Certifying the spin gap of a C₉H₇ anion with one triangle and one square in the Hubbard model

The neutral parent is C₉H₇, with the SMILES C=CC1=CC(=C2C=C2)[CH]1. Its nine carbons, numbered in that order, have one π orbital each, and the 10 bonds are 1–2–…–8, 3–9, 5–9 and 6–8. The Hamiltonian is H = −t Σ hᵢⱼ + U Σ nᵢ↑nᵢ↓, where hᵢⱼ = Σσ (c†ᵢσ cⱼσ + h.c.) hops along a bond. Here t = 1 and U = 3, so energies are in units of t.

For 10 π electrons in this finite lattice model, E(S) is the lowest energy with total spin S. Which spin lies lowest, and by how much?

Bounds are rounded outwards (lower ones down, upper ones up). Gaps and ratios come from the rounded numbers.

The Hückel levels are −2.424, −1.933, −1.116, −0.134, 0, 0.857, 1, 1.448 and 2.301, so 10 free electrons close a shell below a gap of 0.857. Atom by atom, the frontier orbitals are (0, 0, 0, 0.71, 0, 0, 0, 0, −0.71) at 0 and (0.52, −0.44, −0.14, 0.28, −0.10, −0.47, 0.25, 0.25, 0.28) at 0.857. The table has the first four of the five possible spins.

S | multiplets | free electrons | E(S) ≤ (Lanczos vector)
0 | 5,292 | −11.21 | −3.781
1 | 7,560 | −10.36 | −3.730
2 | 2,700 | −9.22 | −3.231
3 | 315 | −6.66 | −1.806

The trial states suggest Δ = E(1) − E(0) ≈ 0.051, but a positive lower bound on Δ needs a lower bound on E(1) above −3.781. We minimize ⟨H⟩ over moments for which ⟨A†B⟩ is a positive semidefinite matrix, and verify the dual solution in interval arithmetic. The sector enters as ⟨A†Z⟩ = 0 for Z = Σnᵢ − 10 and the total Sᶻ − S and S⁺, which annihilate a multiplet's top state. Moments are averaged over the four permutations of the atoms that preserve H. Rung 0 draws A and B from 1, cᵢσ, nᵢ, nᵢ↑nᵢ↓, cᵢ↑cᵢ↓ and the spins Sᵢ, and each later rung adds a family, all together with adjoints, spin-rotated images and i ↔ j.

rung | added | moments | seconds | E(0) ≥ | E(1) ≥ | Δ ≥ | Δ ≤
0 | – | 173 and 314 | 0.3 | −7.783 | −7.298 | −3.517 | 4.053
1 | nᵢ↓cᵢ↑ on the 9 atoms | 240 and 448 | 0.4 | −4.969 | −4.669 | −0.888 | 1.239
2 | Sᶻᵢcⱼ↑ + S⁻ᵢcⱼ↓ on the 10 bonds | 462 and 913 | 1.5 | −4.263 | −4.118 | −0.337 | 0.533
3 | Sᶻᵢcₖ↑ + S⁻ᵢcₖ↓ on the 9 pairs i, k two bonds apart | 751 and 1572 | 4.9 | −4.102 | −4.019 | −0.238 | 0.372
4 | nᵢcⱼ↑ on the 10 bonds | 1168 and 2433 | 17 | −4.047 | −3.940 | −0.159 | 0.317
5 | c†ᵢσ cⱼσ′ and cᵢσ cⱼσ′ on the 10 bonds | 1357 and 2933 | 24 | −4.044 | −3.935 | −0.154 | 0.314
6 | c†ⱼ↓cᵢ↑cᵢ↓ on the 10 bonds | 1858 and 3954 | 45 | −3.960 | −3.867 | −0.086 | 0.230

No rung proves Δ > 0: the last leaves 0.137 between the bounds on E(1), which is 2.7 times the expected gap. The differences of each rung's two lower bounds, 0.300, 0.145, 0.083, 0.107, 0.109 and 0.093 from rung 1 on, are only estimates. At rung 3, a rotation-invariant mixture with only ⟨S²⟩ ≥ 2 has 751 moments and gives E(1) ≥ −4.111, a loss of 0.092. Keeping Sᶻ = 1 but dropping the condition on S⁺ gives −4.020, a loss of 0.001.

Some uncertified moments at rung 6, beside the symmetry-averaged trial states', are:

moment | S = 0, optimum | S = 0, trial | S = 1, optimum | S = 1, trial
⟨Sᶻ₁⟩ | 0.000 | 0.000 | 0.064 | −0.060
⟨Sᶻ₂⟩ | 0.000 | 0.000 | 0.012 | 0.034
⟨Sᶻ₃⟩ | 0.000 | 0.000 | −0.012 | −0.081
⟨Sᶻ₄⟩ | 0.000 | 0.000 | 0.257 | 0.290
⟨Sᶻ₅⟩ | 0.000 | 0.000 | −0.029 | −0.050
⟨Sᶻ₆⟩ | 0.000 | 0.000 | 0.045 | −0.001
⟨Sᶻ₇⟩ | 0.000 | 0.000 | 0.204 | 0.289
⟨h₁₂⟩ | 1.393 | 1.473 | 1.331 | 1.438
⟨h₂₃⟩ | 0.914 | 0.812 | 0.965 | 0.859
⟨h₃₄⟩ | 0.912 | 0.981 | 0.867 | 0.904
⟨h₄₅⟩ | 0.794 | 0.719 | 0.809 | 0.815
⟨h₅₆⟩ | 1.176 | 1.336 | 1.110 | 1.073
⟨h₆₇⟩ | 0.723 | 0.599 | 0.804 | 0.939
⟨h₇₈⟩ | 0.987 | 1.505 | 0.717 | 0.404
electrons per orbital at −0.134 | 1.721 | 1.694 | 1.696 | 1.817
electrons per orbital at 0.000 | 1.365 | 1.892 | 1.090 | 1.000
electrons per orbital at 0.857 | 0.394 | 0.316 | 0.478 | 0.247
electrons per orbital at 1.000 | 0.542 | 0.156 | 0.757 | 1.000

For other values of U the first rungs give these lower bounds on Δ.

U | E(0) ≤ | E(1) ≤ | difference | rung 1 | rung 2 | rung 3 | rung 4
1 | −8.412 | −7.837 | 0.575 | 0.353 | 0.479 | 0.510 | 0.540
2 | −5.927 | −5.628 | 0.299 | −0.330 | 0.028 | 0.099 | 0.155
4 | −1.999 | −2.038 | −0.039 | −1.225 | −0.519 | −0.405 | −0.306
8 | 3.582 | 3.496 | −0.086 | −1.763 | −0.730 | −0.586 | −0.440
16 | 12.604 | 12.525 | −0.079 | −2.000 | −0.797 | −0.640 | −0.437